Ground-state conditions on ⟨X⟩ for the transverse-field Ising ferromagnet on a bond-depleted body-centred cubic lattice, J = (−0.2, −1, −0.6), h = 2

Spins 1/2 with Pauli matrices X, Y, Z sit on an infinite body-centred cubic lattice with 1/6 of its bonds removed. Its 3D cell has three sites (A1, A2, B), and B(−1,−1,0) is B shifted by (−1,−1,0) cells. Each cell's ten bonds form three symmetry classes:
class 1, J₁ = −0.2: A1–B, A1–B(−1,−1,0), A2–B, A2–B(1,1,0) (making one-dimensional strands)
class 2, J₂ = −1: A1–A2(0,0,1), A1–A2(−1,−1,1) (making chains)
class 3, J₃ = −0.6: A1–A1(1,0,0), A1–A1(0,1,0), A2–A2(1,0,0), A2–A2(0,1,0) (making sheets)
H = Σ J ZᵢZⱼ − h Σ Xᵢ counts each bond once, with h = 2. Bound x(B), the mean of ⟨X⟩ over the B sites, from both sides, for every periodic state that has the least energy per site, e.

Bounds and ranges are rounded outwards (lower ends down, upper ends up). Widths and percentages come from the printed numbers.

Let z₁, z₂, z₃ be the means of ⟨ZZ⟩ over each class and x(A), x(B) those of ⟨X⟩ over each letter's sites. Then e = −(4/15)z₁ − (2/3)z₂ − 0.8 z₃ − (4/3)x(A) − (2/3)x(B). A ground state is stationary, ⟨[H, O]⟩ = 0 for any local O. It is also stable, ⟨P†[H, P]⟩ ≥ 0, as no local operator P can lower its energy (Bratteli–Kishimoto–Robinson). Both conditions are linear in the state, so they survive averaging over symmetries.

Call B site 0 and its neighbours A1, A2, A1(1,1,0), A2(−1,−1,0) sites 1 to 4. Then
  [H, Z₀]/2i = 2Y₀
  [H, Y₀]/2i = −2Z₀ + 0.2 X₀Z₁ + 0.2 X₀Z₂ + 0.2 X₀Z₃ + 0.2 X₀Z₄
For P = aZ₀ + ibY₀, stability reads a²(2x(B)) + 2ab(2) + b²(2x(B) + 0.8 z₁) ≥ 0 for all real a and b. So x(B) > 0 and, since |⟨ZZ⟩| ≤ 1, the determinant gives 2x(B)² + 0.8 x(B) ≥ 2. That alone proves x(B) ≥ 0.819.
Stationarity of Y₀Z₁, with equivalent strings merged, is
  0.2 x(B) + 2⟨Y₀Y₁⟩ − 2z₁ + 0.2 ⟨X₀Z₁Z₂⟩ + 0.2 ⟨X₀Z₁Z₃⟩ + 0.2 ⟨X₀Z₁Z₄⟩ = 0.

Any state bounds e from above. These repeat a unit along the given cell vectors, perhaps with commuting or disjoint gates on top, so that interval arithmetic can evaluate them on the infinite lattice.
optimized unit | repeated by | e ≤
three unentangled spins | (1,0,0) (0,1,0) (0,0,1) | −2.4777
three spins with 10 commuting gates exp(−iθSᶻSᶻ), one a bond, in local axes | (1,0,0) (0,1,0) (0,0,1) | −2.4813
one 16-site and five 1-site clusters | (3,1,0) (1,1,1) (1,−2,0) | −2.4798
one 16-site and five 1-site clusters joined by four 4-site gates | (3,1,0) (1,1,1) (1,−2,0) | −2.4807

The matrix ⟨P†Q⟩ over any list of operators is positive semidefinite in every state. A ground state averaged over symmetries keeps its energy, so entries can be equated under translations and 8 point operations, and many vanish or coincide by spin symmetries and time reversal. Optimizing over the remaining entries, or moments, is a semidefinite program, whose dual certificate is verified in interval arithmetic. Lists are centred on A1 and B, with 1 included, and reach is the sum of an operator's sites' distances from the centre, in bonds. This positivity uses X, Y, Z to reach 2 (105+75); H's own bond strings to reach 1 (8+4); other Pauli strings on bonds to reach 1 (64+32). Stability uses X, Y, Z to reach 1 (27+15); bond strings to reach 1 (72+36). The equations come from those short products O of two listed operators whose commutator needs no new moment. Each row minimizes and maximizes x(B), and also e where no trial energy is assumed.
row | constraints | moments | equations | x(B) | width, of the possible 2 | e | seconds for x(B)
1 | positivity, and e at most the unentangled state's | 675 | 0 | 0.868 to 0.987 | 6.0% | ≥ −2.4890 | 0.9
2 | positivity, and e at most the best trial state's | 675 | 0 | 0.883 to 0.982 | 5.0% | ≥ −2.4890 | 0.9
3 | positivity and stationarity, with no trial state | 675 | 21 | −1.000 to 1.000 | 100% | −2.4888 to 2.4888 | 0.7
4 | row 3, and stability for P on one site | 675 | 21 | 0.939 to 1.000 | 3.1% | −2.4888 to −2.0076 | 1
5 | row 3, and stability for sums of one-site operators | 675 | 21 | 0.940 to 1.000 | 3.0% | −2.4888 to −2.0838 | 1
6 | row 5, with bond strings in those sums | 1260 | 81 | 0.941 to 1.000 | 3.0% | −2.4870 to −2.1231 | 4
7 | row 6 without stationarity | 1260 | 0 | 0.941 to 1.000 | 3.0% | −2.4873 to −2.1148 | 3
8 | row 6, and e at most the best trial state's | 1260 | 81 | 0.941 to 0.953 | 0.60% | ≥ −2.4870 | 5
9 | row 8 with longer lists | 2866 | 108 | 0.941 to 0.949 | 0.40% | ≥ −2.4847 | 34

Row 9 takes X, Y, Z to reach 3 (273+231); H's own bond strings to reach 3 (56+32) for positivity. The trial energy alone (row 2) leaves a window of 0.099, stability and stationarity alone (row 6) leave 0.059, and together (row 8) they leave 0.012. With no wavefunction at all, the conditions prove e ≤ −2.1231, which is weaker than even the unentangled state.

The rows' certificates aren't printed. Row 9 gives the best lower bound on e, and a trial state the best upper one. So −2.4847 ≤ e ≤ −2.4813, which is 0.0036 to 0.0070 below the unentangled state's −2.4777. Quantum Monte Carlo on 1200 sites at temperature 1/10 gives an uncertified −2.4804 ± 0.0006, which is 0.0009 above the upper bound, but within twice its error of it.
The result is 0.941 ≤ x(B) ≤ 0.949, from row 9. The unentangled state has 0.941, and the best trial state has 0.942. Row 8 also bounds other symmetry-averaged means:
mean | proved range
z₁ | 0.253 to 0.306
z₂ | 0.775 to 0.803
z₃ | 0.768 to 0.800
ZZ on A1–B(−1,0,0) (2 steps apart) | 0.246 to 0.301
ZZ on A1–A1(1,1,0) (2 steps apart) | 0.760 to 0.800
ZZ on A1–A2(−1,0,0) (3 steps apart) | 0.541 to 0.807

At other fields, row 6 needs no trial state to give:
h | x(B) | e | width of e's range, relative to its lower end
0.5 | 0.532 to 1.000 | −1.7988 to −0.6542 | 64%
1 | 0.788 to 1.000 | −1.9660 to −1.1552 | 41%
1.5 | 0.893 to 1.000 | −2.2000 to −1.6406 | 25%
2.5 | 0.966 to 1.000 | −2.8219 to −2.6070 | 7.6%
3 | 0.981 to 1.000 | −3.2040 to −3.0935 | 3.4%
4 | 0.995 to 1.000 | −4.0957 to −4.0739 | 0.53%